Using the spin of an open shell in a 2-RDM bound: 6 electrons in 6 orbitals of the triplet [N]C=CO with its N–C2 bond stretched to 2.20 Å

The triplet C₂H₃NO (SMILES [N]C=CO, with its heavy atoms numbered from the left), with its N–C2 bond stretched from 1.26 to 2.20 Å. It lies in the xy plane. Bond lengths in Å: C2–C3 1.40. We keep 6 electrons in 6 localized ROHF/cc-pVDZ orbitals of the triplet, and freeze the other 24. Filled in the mean field: 1 = σ(N–C2), 2 = πz(C2–C3). Half filled: 3 = p(N), 4 = pz(N). Empty: 5 = σ*(N–C2), 6 = πz*(C2–C3).

H = Σ h_pq E_pq + ½ Σ (pq|rs)(E_pq E_rs − δ_qr E_ps), where E_pq = a_p†a_q + b_p†b_q, and a and b annihilate up and down electrons. Our bounds are for this finite model, defined by these rounded integrals, with h_pq = h_qp, (pq|rs) = (qp|rs) = (rs|pq) and all others zero. All energies are in millihartree.
h11 = −2438, h22 = −1838, h33 = −2426, h44 = −2423, h55 = −2226, h66 = −1483, h13 = 1, h15 = −162, h24 = −58, h26 = −211, h35 = −4, h46 = 38
(11|11) = 497, (11|22) = 307, (11|33) = 451, (11|44) = 451, (11|55) = 498, (11|66) = 292, (22|22) = 451, (22|33) = 197, (22|44) = 199, (22|55) = 341, (22|66) = 447, (33|33) = 704, (33|44) = 634, (33|55) = 457, (33|66) = 188, (44|44) = 706, (44|55) = 458, (44|66) = 190, (55|55) = 538, (55|66) = 326, (66|66) = 488
(12|12) = 11, (13|13) = 21, (14|14) = 20, (15|15) = 178, (16|16) = 11, (24|24) = 3, (25|25) = 12, (26|26) = 129, (34|34) = 36, (35|35) = 20, (45|45) = 20, (46|46) = 2, (56|56) = 13
(11|13) = 1, (11|15) = 22, (11|24) = 12, (11|26) = 71, (11|35) = 1, (11|46) = −11, (22|13) = −1, (22|15) = −101, (22|24) = −18, (22|26) = 18, (22|35) = −1, (22|46) = 5, (33|15) = 175, (33|24) = 26, (33|26) = 30, (33|35) = 4, (33|46) = −22, (44|15) = 176, (44|24) = 30, (44|26) = 30, (44|35) = 3, (44|46) = −25, (55|13) = 1, (55|15) = 2, (55|24) = 8, (55|26) = 86, (55|35) = 1, (55|46) = −13, (66|13) = −1, (66|15) = −97, (66|24) = −19, (66|26) = −28, (66|35) = −1, (66|46) = 10
(12|14) = 4, (12|16) = 10, (12|25) = −11, (12|45) = 3, (12|56) = −11, (13|15) = −1, (13|26) = 3, (13|35) = 19, (14|16) = 2, (14|45) = 19, (14|56) = −2, (15|24) = 15, (15|26) = −40, (15|35) = 2, (15|46) = −8, (16|25) = −10, (16|56) = −11, (23|34) = 2, (24|26) = 4, (24|46) = −2, (25|56) = 11, (26|46) = −11, (34|36) = −2, (45|56) = −2

How cheaply can we narrow the window on the energy E of the lowest triplet, and how much comes from its spin alone? The variational 2-RDM (two-electron reduced density matrix) lower bound, or bootstrap, is a semidefinite program. Its unknowns are the one- and two-body moments (expectation values), and it minimizes ⟨H⟩ under conditions that the true state meets. The moments that it finds, the minimizer, need not be those of any state. They can be taken real, and averaged over spin rotations and the changes of orbitals' signs that leave H unchanged. For an open shell, averaging over rotations makes the program smaller but the bound weaker. We start with the sum rules ⟨N⟩ = 6, ⟨E_pq N⟩ = 6⟨E_pq⟩ and ⟨S²⟩ = 2, and with ⟨O†O⟩ ≥ 0 for every O that removes two electrons (the P condition), adds two (Q) or moves one (G). Our plan from the start is to take the state with Sz = S in place of the average over rotations. In the first step we compare that with some cheap conditions, and then we set a target for the gap. At each later step we try further conditions, going on to larger ones, up to a limit, if none gains much. We shortlist them by their results, and from that list keep the cheapest that meets the target, or else the cheapest that gains at least half as much as the best.

For orbital 1, say, α1 = a1†a1, β1 = b1†b1, α1′ = 1 − α1, n1 = E11, m1 = 2 − n1, q1 = n1 − 1, S1 is its spin, and z1, s1 and d1 project on zero, single and double occupation. A configuration lists the number of electrons in each orbital. The upper bound comes from a trial state, here the lowest triplet eigenvector, at −8184.055. Its main configurations, with their weights rounded down, are 221100 84.8%, 021120 6.1%, 121110 4.4%, 201102 3.1%, 111111 0.61%, 001122 0.26%. Numbers are computed in floating point unless they are called proved. Proved bounds are rounded outwards. Unproved energies and gains can be off by 1 in their last digit, as we round them so that they add up. Working uses the printed numbers, an expectation value given without working uses the unrounded moments, and a 0 may be a small number rounded.

Step 1. P, Q and G give −8195.615, which leaves a gap of 11.560. We show a few of the moments, rounded, in units of 10⁻⁴. We mostly pick ones that differ a lot from the trial state's, or that a test below depends on.
moment | meaning | trial state | minimizer
z2 | πz(C2–C3) empty | 361 | 415
m1n5 | holes in σ(N–C2) times electrons in σ*(N–C2) | 3125 | 3705
m2n6 | holes in πz(C2–C3) times electrons in πz*(C2–C3) | 1526 | 1775
S1·S3 | spin correlation of σ(N–C2) and p(N) | −73 | 48
S4·S5 | spin correlation of pz(N) and σ*(N–C2) | −145 | −30
E51² | a pair from σ(N–C2) to σ*(N–C2) | −4780 | −5267
E31E53 | electrons from σ(N–C2) to p(N) and from p(N) to σ*(N–C2) | −2447 | −2782
Against the trial state, the minimizer changes the terms of H that move no electrons by +14.46. Among the others, it saves most on moving a pair from σ(N–C2) to σ*(N–C2) (−8.68), then an electron from σ(N–C2) to σ*(N–C2) (−6.68), then two electrons from σ(N–C2) and πz(C2–C3) to σ*(N–C2) and πz*(C2–C3) (−4.12).

To find the numbered tests, we scan thousands of simple inequalities at the minimizer, and pick a few that it breaks, favouring short ones with a large estimated gain. For contrast, we sometimes add one that it meets.

Erdahl's T1 condition is ⟨O†O + OO†⟩ ≥ 0 for any sum O of products of three annihilators. The three-body terms cancel.
(1) This tests the amplitude for moving an electron from σ(N–C2) to σ*(N–C2) with the T1 operators u = a1b3a5, v = a1b1a3 and w = a3a5b5, writing (u,v) for ⟨u†v + vu†⟩.
(u,u) = ⟨α1β3α5 + α1′β3′α5′⟩ = ⟨¼ m1 + ¼ n5 − ¼ m1q3 − ¼ m1n5 + ¼ q3n5 − ⅓ S1·S3 + ⅓ S1·S5 − ⅓ S3·S5⟩ = ¼(1913) + ¼(1975) − ¼(16) − ¼(3705) + ¼(16) − ⅓(48) + ⅓(15) − ⅓(−33) ≈ 46
(v,v) = ⟨α1β1α3 + α1′β1′α3′⟩ = ⟨½ − ½ m1 + ½ q3 + z1 − ½ m1q3⟩ = 5000 − ½(1913) + ½(4) + 867 − ½(16) = 4904.5
(w,w) = ⟨α3α5β5 + α3′α5′β5′⟩ = ⟨½ − ½ q3 − ½ n5 + d5 + ½ q3n5⟩ = 5000 − ½(4) − ½(1975) + 896 + ½(16) = 4914.5
(u,v) = ⟨a5†b3†b1a3⟩ = ⟨⅙ E51 + ⅙ E51q3 + ⅓ E31E53⟩ = ⅙(−264) + ⅙(0) + ⅓(−2782) ≈ −971
(u,w) = ⟨−a3†b5†b3a1⟩ = ⟨−⅙ E51 − ⅙ E51q3 − ⅓ E31E53⟩ = −⅙(−264) − ⅙(0) − ⅓(−2782) ≈ 971
(v,w) = ⟨a5†b5†b1a1⟩ = ⟨½ E51²⟩ = ½(−5267) = −2633.5
For O = 7u + v − w, (O,O) = 49(46) + 4904.5 + 4914.5 + 14(−971) − 14(971) − 2(−2633.5) = −9848, which is impossible. The trial state gives 2125.

(2) X = m2 − n6, or 2 less the electrons in πz(C2–C3) and πz*(C2–C3), takes integer values, so X² ≥ X.
⟨X⟩ = ⟨m2 − n6⟩ = 1026 − 913 = 113
⟨X²⟩ = ⟨m2 + n6 + 2 z2 + 2 d6 − 2 m2n6⟩ = 1026 + 913 + 2(415) + 2(423) − 2(1775) = 65
⟨½X(X − 1)⟩ = ½(65) − ½(113) = −24, which is impossible. The trial state gives 7.5. Mixing in 24/31.5 ≈ 76% of the trial state would repair it, so alone it can close at most that much of the gap.

T2 is like T1, but for products of a creator followed by two annihilators.
(3) This tests the amplitude for moving an electron from σ(N–C2) to σ*(N–C2) with the T2 operators u = E35a1, v = E31a1 and w = E35a5.
(u,u) = ⟨½ m1 + ½ n5 + ½ m1q3 − ½ m1n5 − ½ q3n5 − 2 S3·S5⟩ = ½(1913) + ½(1975) + ½(16) − ½(3705) − ½(16) − 2(−33) = 157.5
(v,v) = ⟨½ − ½ m1 − ½ q3 + z1 + ½ m1q3⟩ = 5000 − ½(1913) − ½(4) + 867 + ½(16) = 4916.5
(w,w) = ⟨½ + ½ q3 − ½ n5 + d5 − ½ q3n5⟩ = 5000 + ½(4) − ½(1975) + 896 − ½(16) = 4902.5
(u,v) = ⟨½ E51 − ½ E51m1 + ½ E31E53⟩ = ½(−264) − ½(120) + ½(−2782) = −1583
(u,w) = ⟨−½ E51 + ½ E51n5 − ½ E51q3 − ½ E31E53⟩ = −½(−264) + ½(121) − ½(0) − ½(−2782) = 1583.5
(v,w) = ⟨½ E51²⟩ = ½(−5267) = −2633.5
For O = 4u + v − w, (O,O) = 16(157.5) + 4916.5 + 4902.5 + 8(−1583) − 8(1583.5) − 2(−2633.5) = −7726, which is impossible. The trial state gives 1107.

Braces limit O to some orbitals. Three sets in braces give the orbitals for each of O's three factors. Doublet or quartet limits O to that spin. We can ask that a few orbitals have a positive reduced density matrix, with only the electron numbers and spins that the other orbitals can complete. Its higher moments are new unknowns, shared with any other condition on those orbitals.
A condition's cost is its number of Lagrange multipliers: one for an equation or inequality, and r(r + 1)/2 for each spin block with r rows, which makes 2034 for P, Q and G. Its least eigenvalue is that of its matrix at the current minimizer, in the moments' units, with a row for each distinct product of operators. Its gain is the rise in the bound when we add it and solve again. A density matrix has a row for each allowed state. Higher moments are chosen to make the least eigenvalue as large as possible, even where kept conditions share them.
Instead of averaging over rotations, we can take the member |ψ⟩ of the multiplet with Sz = S. Its up and down moments are then separate unknowns, the sum rules say that N↑ − 4, N↓ − 2 and S₊ = Σ a_p†b_p annihilate it, and each block has one change in Sz instead of one spin.
To search for good orbitals for a type of condition, we estimate the gains of many choices, solve with up to three of the most promising, and list the best. Other candidates may just take the orbitals of a numbered test. In all we solve with 13 conditions, and list 10.
condition | cost | least eigenvalue | gain
(2) alone | 1 | – | 0.043
(3) alone | 1 | – | 0.961
T1 on {3}{1,5}{1,5} | 11 | −320 | 2.700
(2) for every choice of orbitals | 15 | – | 0.043
T2 on {2,3} | 39 | −39 | 0.009
T2 on {1,5}†{1,5}{2,3,4} | 378 | −385 | 3.909
T2 on {1,3,5} | 423 | −446 | 2.767
quartet T2 on {1,2,4,5,6}†{1,5,6}{2,5,6} | 465 | −118 | 1.661
density matrix of {1,3,4,5} | 813 | −10 | 6.162
P, Q and G for Sz = S | 5772 | – | 8.054
Taking Sz = S gains most in this table, but we put a low cap on the others' cost. Adding all of T1 instead would gain 9.590 at a cost of 2695. As planned, we take Sz = S from now on, and the gap falls to 3.506. We set a target of 0.3.

Step 2.
moment | meaning | trial state | minimizer
m1n5 | holes in σ(N–C2) times electrons in σ*(N–C2) | 3125 | 3209
m2n5 | holes in πz(C2–C3) times electrons in σ*(N–C2) | 220 | 455
α2 − β2 | spin density of πz(C2–C3) | −15 | 27
α4 − β4 | spin density of pz(N) | 9742 | 9682
E51E62 | electrons from σ(N–C2) to σ*(N–C2) and from πz(C2–C3) to πz*(C2–C3) | 781 | 1090

(4) This tests the amplitude for moving two electrons from πz(C2–C3) and σ*(N–C2) to σ(N–C2) and πz*(C2–C3) with the T1 operators u = a1b1b5, v = a1b2b6 and w = a2b2b5.
(u,u) = ⟨α1β1β5 + α1′β1′β5′⟩ = ⟨β5 + α1′β1′ − α1′β5 − β1′β5⟩ = 851 + 665 − 676 − 850 = −10, which is already impossible
(v,v) = ⟨α1β2β6 + α1′β2′β6′⟩ = ⟨β6 + α1′β2′ − α1′β6 − β2′β6⟩ = 415 + 87 − 59 − 415 = 28
(w,w) = ⟨α2β2β5 + α2′β2′β5′⟩ = ⟨β5 + α2′β2′ − α2′β5 − β2′β5⟩ = 851 + 392 − 102 − 82 = 1059
(u,v) = ⟨b2†b6†b5b1⟩ = 0
(u,w) = ⟨a2†b2†b1a1⟩ = 77
(v,w) = ⟨a1†b6†b5a2⟩ = 213
For O = 4u + 4v − w, (O,O) = 16(−10) + 16(28) + 1059 + 32(0) − 8(77) − 8(213) = −973, which is impossible. The trial state gives 232.

(5) W = S5·S6 − 3 S3·S6 vanishes unless πz*(C2–C3) has an unpaired electron. If only orbital 5 has one too, W ≥ −¾, and if only 3 has, W ≥ −¾. If both have, W is −½ in the quartet and ½ ± ½√13 in the doublets. So, rounding down, W ≥ −(11/8) s6.
⟨(11/8) s6 + S5·S6 − 3 S3·S6⟩ = (11/8)(84) + (−34) − 3(18) = 27.5, so it holds. The trial state gives 63.

(6) X = α1′ + β1′ − β5 takes integer values, so X(X − 1) ≥ 0.
⟨½X(X − 1)⟩ = ⟨β5 + α1′β1′ − α1′β5 − β1′β5⟩ = 851 + 665 − 676 − 850 = −10, which is impossible. The trial state gives 1.2.

T2′ extends T2 by letting each of its two squares add its own single annihilators, on any of the same orbitals, to O. Spin-resolved P, Q and G count only the part of O|ψ⟩ whose spin equals its Sz = M ≥ 0. With O′ = [S₊, O] and O″ = [S₊, O′], its squared norm is ⟨O†O⟩ − ⟨O′†O′⟩/(2M + 2) + ⟨O″†O″⟩/(2(2M + 2)(2M + 3)).
We solve with 14 conditions, and list 11.
condition | cost | least eigenvalue | gain
(6) alone | 1 | – | 0.048
(4) with any coefficients | 6 | −30 | 0.221
density matrix of {1,5} | 26 | – | 0.086
T1 on {1,5}{2,6}{2,6} | 116 | −95 | 1.325
T1 on {1,2}{1,2}{5,6} | 116 | −49 | 0.687
T2 on {2,4} | 116 | −10 | 0.003
T2′ on {1,5}†{2}{6} | 216 | −43 | 0.094
T2′ on {2,4} | 216 | −13 | 0.007
spin-resolved Q | 906 | −11 | 0.042
spin-resolved P | 906 | −17 | 0.075
spin-resolved G | 3960 | −55 | 0.595
We keep T1 on {1,5}{2,6}{2,6}, and the gap falls to 2.181.

Step 3.
moment | meaning | trial state | minimizer
m2n6 | holes in πz(C2–C3) times electrons in πz*(C2–C3) | 1526 | 1609
α2 − β2 | spin density of πz(C2–C3) | −15 | 45
α4 − β4 | spin density of pz(N) | 9742 | 9672
S2·S4 | spin correlation of πz(C2–C3) and pz(N) | −23 | −64
E51E62 | electrons from σ(N–C2) to σ*(N–C2) and from πz(C2–C3) to πz*(C2–C3) | 781 | 1085

(7) O = b1†b5† leads to M = 0, and has O′ = b1†a5† + a1†b5† and O″ = 2 a1†a5†.
⟨O†O⟩ = ⟨β1′ − β1′β5⟩ = 1051 − 839 = 212
⟨O′†O′⟩ = ⟨α1′ + β1′ − β1′α5 − α1′β5 − 2 a1†b5†b1a5⟩ = 764 + 1051 − 882 − 655 − 2(−98) = 474
⟨O″†O″⟩ = ⟨4 α1′ − 4 α1′α5⟩ = 4(764) − 4(763) = 4
So the part with that spin has a squared norm proportional to 12⟨O†O⟩ − 6⟨O′†O′⟩ + ⟨O″†O″⟩ = 12(212) − 6(474) + 4 = −296, which is impossible. The trial state gives 108. So alone it can close at most 296/404 ≈ 73% of the gap.

(8) This tests the amplitude for moving a pair from σ(N–C2) to πz(C2–C3) with the T1 operators u = a2b2b6 and v = a1b1b6.
(u,u) = ⟨α2β2β6 + α2′β2′β6′⟩ = ⟨β6 + α2′β2′ − α2′β6 − β2′β6⟩ = 396 + 365 − 380 − 396 = −15, which is already impossible
(v,v) = ⟨α1β1β6 + α1′β1′β6′⟩ = ⟨β6 + α1′β1′ − α1′β6 − β1′β6⟩ = 396 + 650 − 41 − 75 = 930
(u,v) = ⟨a2†b2†b1a1⟩ = 105
For O = 10u − v, (O,O) = 100(−15) + 930 − 20(105) = −2670, which is impossible. The trial state gives 710. So alone it can close at most 2670/3380 ≈ 79% of the gap.

We solve with 15 conditions, and list 12.
condition | cost | least eigenvalue | gain
(7) alone | 1 | – | 0.065
(8) alone | 1 | – | 0.224
T1 on {6}{1,2}{1,2} | 32 | −26 | 0.283
T1 on {1,2}{1,2}{5,6} | 116 | −34 | 0.370
T2 on {3,4} | 116 | −3.3 | 0.002
T2′ on {4}†{1,5}{1,5} | 134 | −8.9 | 0.014
T2′ on {3,4} | 216 | −3.4 | 0.002
density matrices of all pairs | 390 | – | 0.272
T1 on {2,5}{4,6}{1,2,5} | 548 | −29 | 0.557
spin-resolved P | 906 | −9.6 | 0.037
spin-resolved Q | 906 | −25 | 0.095
spin-resolved G | 3960 | −46 | 0.264
The last addition has raised the gain of spin-resolved Q from 0.042 to 0.095. We keep T1 on {6}{1,2}{1,2}, and the gap falls to 1.898.

Step 4.
moment | meaning | trial state | minimizer
α4 − β4 | spin density of pz(N) | 9742 | 9669
α6 − β6 | spin density of πz*(C2–C3) | 19 | 83
S2·S4 | spin correlation of πz(C2–C3) and pz(N) | −23 | −56
E21² | a pair from σ(N–C2) to πz(C2–C3) | 63 | 154
E51E62 | electrons from σ(N–C2) to σ*(N–C2) and from πz(C2–C3) to πz*(C2–C3) | 781 | 1058
Against the trial state, the minimizer changes the terms of H that move no electrons by +3.48. Among the others, it saves most on moving two electrons from σ(N–C2) and πz(C2–C3) to σ*(N–C2) and πz*(C2–C3) (−2.09), then an electron from σ(N–C2) to σ*(N–C2) (−1.59), then two electrons from σ(N–C2) and πz(C2–C3) to pz(N) and σ*(N–C2) (−1.14).

(9) O = a1a5 leads to M = 0, and has O′ = a5b1 + b5a1 and O″ = −2 b5b1.
⟨O†O⟩ = ⟨α5 − α1′α5⟩ = 994 − 763 = 231
⟨O′†O′⟩ = ⟨α5 + β5 − β1′α5 − α1′β5 − 2 a1†b5†b1a5⟩ = 994 + 840 − 870 − 657 − 2(−96) = 499
⟨O″†O″⟩ = ⟨4 β5 − 4 β1′β5⟩ = 4(840) − 4(836) = 16
So the part with that spin has a squared norm proportional to 12⟨O†O⟩ − 6⟨O′†O′⟩ + ⟨O″†O″⟩ = 12(231) − 6(499) + 16 = −206, which is impossible. The trial state gives 108.

(10) This tests the amplitude for moving a pair from σ(N–C2) to πz(C2–C3) with the T1 operators u = a1b1b5 and v = a2b2b5.
(u,u) = ⟨α1β1β5 + α1′β1′β5′⟩ = ⟨β5 + α1′β1′ − α1′β5 − β1′β5⟩ = 840 + 649 − 657 − 836 = −4, which is already impossible
(v,v) = ⟨α2β2β5 + α2′β2′β5′⟩ = ⟨β5 + α2′β2′ − α2′β5 − β2′β5⟩ = 840 + 375 − 57 − 64 = 1094
(u,v) = ⟨a2†b2†b1a1⟩ = 77
For O = 15u − v, (O,O) = 225(−4) + 1094 − 30(77) = −2116, which is impossible. The trial state gives 420.

We solve with 28 conditions, and list 12. From a long list like this one we also drop some at random, but never the best of all.
condition | cost | least eigenvalue | gain
(10) for every choice of orbitals | 120 | – | 0.045
T2′ on {4}†{1,5}{1,5} | 134 | −9.0 | 0.024
density matrix of {1,2,5} | 205 | – | 0.203
T2′ on {3,4} | 216 | −3.0 | 0.001
T1 on {2,5}{4,6}{1,2,5} | 548 | −14 | 0.274
T1 on {1,2,5,6} | 620 | −23 | 0.457
T1 on {1}{1,2,5,6}{2,4,5,6} | 692 | −24 | 0.302
spin-resolved P | 906 | −18 | 0.066
spin-resolved Q | 906 | −25 | 0.087
T2 on {1,5}†{2,3,4}{2,4,6} | 1796 | −32 | 0.429
T1 on {1,2,4,5,6} | 2660 | −33 | 1.243
spin-resolved G | 3960 | −61 | 0.265
The last addition has raised the gain of spin-resolved P from 0.037 to 0.066. We keep T1 on {1,2,4,5,6}, and the gap falls to 0.655.

Step 5. The unit is now 10⁻⁵.
moment | meaning | trial state | minimizer
α2 − β2 | spin density of πz(C2–C3) | −146 | 5
α6 − β6 | spin density of πz*(C2–C3) | 191 | 347
S1·S6 | spin correlation of σ(N–C2) and πz*(C2–C3) | 0 | 49
E51² | a pair from σ(N–C2) to σ*(N–C2) | −47795 | −47933
E51E62 | electrons from σ(N–C2) to σ*(N–C2) and from πz(C2–C3) to πz*(C2–C3) | 7807 | 9088

(11) This tests the amplitude for moving a pair from σ(N–C2) to σ*(N–C2) with the T1 operators u = a1b1b3 and v = b3a5b5.
(u,u) = ⟨α1β1β3 + α1′β1′β3′⟩ = ⟨β3 + α1′β1′ − α1′β3 − β1′β3⟩ = 1195 + 6520 − 61 − 1192 = 6462
(v,v) = ⟨β3α5β5 + β3′α5′β5′⟩ = ⟨1 − β3 − α5 − β5 + β3α5 + β3β5 + α5β5⟩ = 100000 − 1195 − 9990 − 8335 + 1162 + 56 + 6524 = 88222
(u,v) = ⟨a5†b5†b1a1⟩ = −23967
For O = 11u + 3v, (O,O) = 121(6462) + 9(88222) + 66(−23967) = −5922, which is impossible. The trial state gives 3698.

We solve with 17 conditions, and list 12.
condition | cost | least eigenvalue | gain
(11) for every choice of orbitals | 120 | – | 0.018
density matrix of {1,3,5} | 205 | – | 0.048
T1 on {1,2,5,6} | 620 | 1.3 | 0.000
density matrices of {1,3,5}, {2,3,4}, {3,4,5} and {3,4,6} | 820 | – | 0.075
spin-resolved P | 906 | −43 | 0.005
spin-resolved Q | 906 | −44 | 0.006
T1 on {1,5}{1,2,3}{3,4,5} | 1350 | −54 | 0.046
T2′ on {1,3,4,5}†{1,3,5}{1,3,5} | 3348 | −39 | 0.019
spin-resolved G | 3960 | −90 | 0.066
all of T1 | 8610 | −146 | 0.174
T2′ on {1,2,4,5,6}†{3,5}{1,3,5,6} | 10156 | −135 | 0.082
T2′ on {1,2,5,6}†{1,2,4,5,6}{1,2,4,5,6} | 24290 | −150 | 0.436
The last addition has cut the gain of T1 on {1,2,5,6} from 0.457 to 0.000. We keep T2′ on {1,2,5,6}†{1,2,4,5,6}{1,2,4,5,6}, and the gap falls to 0.219.

That meets the target. All three spin-resolved conditions, in place of our additions, would leave 2.846. Leaving out each addition in turn would lose 0.000, 0.000, 0.059 and 0.436. So T1 on {1,2,4,5,6}, the costliest that the target can spare, could now be dropped, which would save 2660 and leave a gap of 0.278. For comparison, P, Q and G for Sz = S would leave 0.481 with all of T1 at a cost of 8610, or 0.086 with all of T2′ at a cost of 109632.

For the conditions that we kept, the Lagrange multipliers write H as a constant plus terms with nonnegative expectation values (a sum-of-squares certificate, too long to print). Rounding them and the trial state, checking in exact arithmetic and rounding the result outwards proves −8184.274 ≤ E ≤ −8184.054.
Evaluating the certificate in the trial state shows where the remaining gap is, rounded so as to add up: 0.009 in P, 0.013 in Q, 0.114 in G, 0.010 in T1 on {1,2,4,5,6} and 0.073 in T2′ on {1,2,5,6}†{1,2,4,5,6}{1,2,4,5,6}. The other conditions have under 0.001 each.